Zero-point isotope shift between ²⁷Al²⁰⁶Pb and ²⁷Al²⁰⁸Pb

The ⁴Σ⁻ state of ²⁷Al²⁰⁶Pb, not rotating and with electron spin ignored, is modelled in cm⁻¹ on the whole line by

H = −1.017543 d²/dx² + V, V = 15310y² + 500y³ + 1500y⁴ − 800y⁵, y = 1 − e⁻ˣ < 1.

Here x = 1.2(r − 2.709) for a bond length r in Å, and the reduced mass 23.85647 u gives the kinetic coefficient K = 1.017543. V was fitted to CCSD(T)/def2-TZVPP energies from 2.46 to 3.17 Å (rms error 2 cm⁻¹ about its unrounded minimum) and made to keep a single well outside that range; the rounded numbers define H.

For ²⁷Al²⁰⁸Pb (reduced mass 23.8831 u) V is the same and K = 1.016409. With E(K) the lowest eigenvalue, bound Δ = E(1.017543) − E(1.016409), and the rms spread of r in ²⁷Al²⁰⁶Pb. All claims are about this model, not about experiment.

Bounds, including derived ones and any figure marked "at least", are rounded outwards (lower ones down, upper ones up). Percentages of Δ come from the printed bounds, and ⟨V⟩ is the printed upper bound less the kinetic energy.

Sturm's theorem gives V ≥ 15287(y + 8×10⁻⁵)² − 0.039, a Morse curve, so at each K used below

E(K) ≥ 1.00008√(15287K) − K/4 − 0.039.

This is 124.436 for ²⁷Al²⁰⁶Pb and 124.367 for ²⁷Al²⁰⁸Pb. The state exp(−px − be⁻ˣ) has kinetic energy Kp/2. For ²⁷Al²⁰⁶Pb, p = 122.32 and b = 122.8 give 62.232930 and ⟨V⟩ ≈ 62.409394, so E ≤ 124.642324, with energy variance 0.08881. For ²⁷Al²⁰⁸Pb, p = 122.42 and b = 122.9 give 62.214395 and ⟨V⟩ ≈ 62.358554, so E ≤ 124.572949, with energy variance 0.09227. From V ≥ 15300y² − 1, the next levels are at least 371 and 370.8. Temple's inequality subtracts 0.08881/246.36 and 0.09227/246.23, leaving the lower bounds 124.641962 and 124.572574.

Subtracting gives −0.14 ≤ Δ ≤ 0.28 with the Morse bound, which does not even fix the sign. But H is linear in K, so E(K) is concave, and the slope Δ/0.001134 lies between those of chords reaching a distance h further out on either side, to fictitious masses. Errors in E are then multiplied by 0.001134/h, while curvature costs more as h grows. With h = 0.2, the Morse formula gives E(1.217543) ≥ 136.095 and E(0.816409) ≥ 111.481, so

(136.095 − 124.642324)/0.2 ≤ Δ/0.001134 ≤ (124.572949 − 111.481)/0.2, or 0.0649 ≤ Δ ≤ 0.0743.

The table repeats this with three grades of bound on E, each also calculated at the fictitious masses. The last multiplies the trial state by a sextic in y (4 ms per mass), which gives [124.6421976, 124.6421977] and [124.5728203, 124.5728204] for the two real ones.

Δ from | Morse | Temple | Temple, 7 functions
subtraction | [−0.14, 0.28] | [0.06901, 0.06975] | [0.0693772, 0.0693774]
h = 0.5 | [0.061, 0.082] | [0.062, 0.082] | [0.062, 0.082]
h = 0.2 | [0.0649, 0.0743] | [0.0662, 0.0733] | [0.0662, 0.0733]
h = 0.04 | [0.062, 0.076] | [0.0686, 0.0702] | [0.0686, 0.0701]
h = 0.01 | [0.045, 0.093] | [0.06914, 0.06962] | [0.06918, 0.06957]
h = 0.002 | [−0.05, 0.19] | [0.06911, 0.06964] | [0.06932, 0.06944]

With the Morse bound, chords at h = 0.2 narrow the width from 605% of Δ to 14%. With Temple's, chords at h = 0.01 narrow the width from 1.1% of Δ to 0.69%. With 7 functions, subtraction (0.00029% of Δ) beats the best chords (0.17%, at h = 0.002). The table's best ends give 0.0693772 ≤ Δ ≤ 0.0693774 cm⁻¹. The harmonic rule √15310·(√1.017543 − √1.016409) = 0.0695689 is too high by at least 0.00019; less the Morse term 0.001134/4 it is 0.0692854, too low by at least 9.1×10⁻⁵.

The slope dE/dK is ⟨−d²/dx²⟩. Chords to K = 1.017543 ± 0.001, with 11 functions, put it between 61.147 and 61.178, so Heisenberg's inequality gives Var x ≥ 1/(4·61.178). In the other direction, the sum rule Σₙ(Eₙ − E₀)|x₀ₙ|² = 1.017543 gives Var x ≤ 1.017543/(E₁ − E₀). From V ≥ 15300y² − 1, E₂ ≥ 616, and Lehmann's method with 10 functions proves E₁ − E₀ ≥ 247.982. Dividing by the scale 1.2 Å⁻¹, the rms spread of r in ²⁷Al²⁰⁶Pb lies in [5.327, 5.339] pm. A grid solution has 5.333 pm, with 0.39% of the sum rule beyond n = 1 (both uncertified). The harmonic value 5.32045 pm is too low by at least 0.0065 pm.

Gaps and ratios use the printed bounds unless stated. Intermediate decimals and uncertified values are each rounded from full precision.